Closed-walk bounds for the Kitaev model on a partly bond-decorated star lattice, K = (2, 3)

Spins 1/2, with their three Pauli matrices Γ, sit on the infinite star lattice with an extra site on each bond of one kind. Its 2D cell has twelve sites (A1 to A6, B1 to B6), and A6(0,1) is A6 shifted by (0,1) cells. Each cell's 15 bonds form two symmetry classes:
class 1, K₁ = 2: A1–B1, A1–B2, A2–B3, A2–B6, A3–B2, A3–B4, A4–B1, A4–B4, A5–B3, A5–B5, A6–B5, A6–B6 (making hexagons)
class 2, K₂ = 3: A1–A2, A3–A6(0,1), A4–A5(−1,1) (original bonds, making dimers)
A site uses a different Γ for each of its bonds in H = Σ K ΓᵢΓⱼ. Bound the ground-state energy per site, e, without assuming a flux sector.

Bounds are rounded outwards (lower ones down, upper ones up). Gaps come from the printed bounds.

Kitaev's mapping turns H into free Majorana fermions with conserved bond signs uᵢⱼ = −uⱼᵢ = ±1. For the best signs, e = −⟨|ε|⟩/2, averaged over the eigenvalues ε of Mᵢⱼ = iKuᵢⱼ. Row sums show |ε| ≤ 7. The moments μₙ = ⟨εⁿ⟩ count closed walks, and odd loops cancel against their reverses. Let w₁ be the mean product of iu around these loops, from −1 (π flux) to 1:
w₁: A1–B1–A4–B4–A3–B2, two hexagons a cell
With ΣK² = 17 at A1 and 8 at B1,
  μ₂ = 25/2
  μ₄ = 561/2
  μ₆ = 14089/2 + 128w₁
  μ₈ = 371297/2 + 8704w₁
  μ₁₀ = 10088505/2 + 426240w₁

Cauchy–Schwarz gives e ≥ −√μ₂/2 ≥ −1.7678. An even polynomial that touches t = |ε| from above at 2 and 5 uses more:
  5900 + 2211t² − 68t⁴ + t⁶ − 6860t = (t − 2)²(t − 5)²(59 + 14t + t²) ≥ 0.
Averaging gives 6860⟨|ε|⟩ ≤ 21508 + 128w₁, which is at most 21636, at w₁ = 1. So e ≥ −5409/3430 > −1.5770.

For a trial sector, take u = 1 along each bond as listed, but −1 on A1–A2, repeated in every cell. Then w₁ = 1, and this sector has μ₄ = 561/2 and μ₆ = 14345/2. Hölder's inequality gives e ≤ −√(μ₂³/μ₄)/2 ≤ −1.3193, and polynomials under |ε| of degree 8, 12, 16, 20 and 60 give −1.4284, −1.4953, −1.5170, −1.5265 and −1.5383. An uncertified band sum is −1.5383.

Any even polynomial above |ε| on [0, 7] bounds e from below once every loop is given its worst flux. A linear program picks one of each degree, and Sturm's theorem checks it. The last two columns describe the uncertified optimum, and like the gap they use the loop relations.
degree | loop types | e ≥ | with loop relations | relative gap to −1.5383 | touches at t | w₁
2 | 0 | −1.7678 | −1.7678 | 15% | 3.5 | –
4 | 0 | −1.6780 | −1.6780 | 9.1% | 3.0, 7.0 | –
6 | 1 | −1.5755 | −1.5755 | 2.4% | 1.8, 5.1 | 1
8 | 1 | −1.5634 | −1.5634 | 1.6% | 1.7, 5.0, 7.0 | 1
10 | 1 | −1.5460 | −1.5460 | 0.50% | 1.4, 4.2, 5.5 | 1
12 | 1 | −1.5446 | −1.5446 | 0.41% | 1.4, 4.1, 5.4, 7.0 | 1
14 | 2 | −1.5417 | −1.5417 | 0.22% | 1.3, 3.4, 4.6, 5.6 | 1
16 | 2 | −1.5410 | −1.5410 | 0.18% | 1.2, 3.1, 4.5, 5.5, 7.0 | 1
18 | 3 | −1.5392 | −1.5392 | 0.059% | 1.2, 2.3, 4.1, 5.1, 5.6 | 1
20 | 5 | −1.5392 | −1.5390 | 0.046% | 1.1, 2.2, 4.1, 5.1, 5.6, 7.0 | 1
The 15 loop relations at degree 20 are the linear inequalities that follow when two loops' signs fix that of a third.

The best lower bound is the table's entry for degree 20 with loop relations, from a separate polynomial that isn't printed. So −1.5390 ≤ e ≤ −1.5383. At degree 20 with the loop relations, w₁ ≤ 0.96 would force e ≥ −1.5381, so over 98% of those hexagons have zero flux.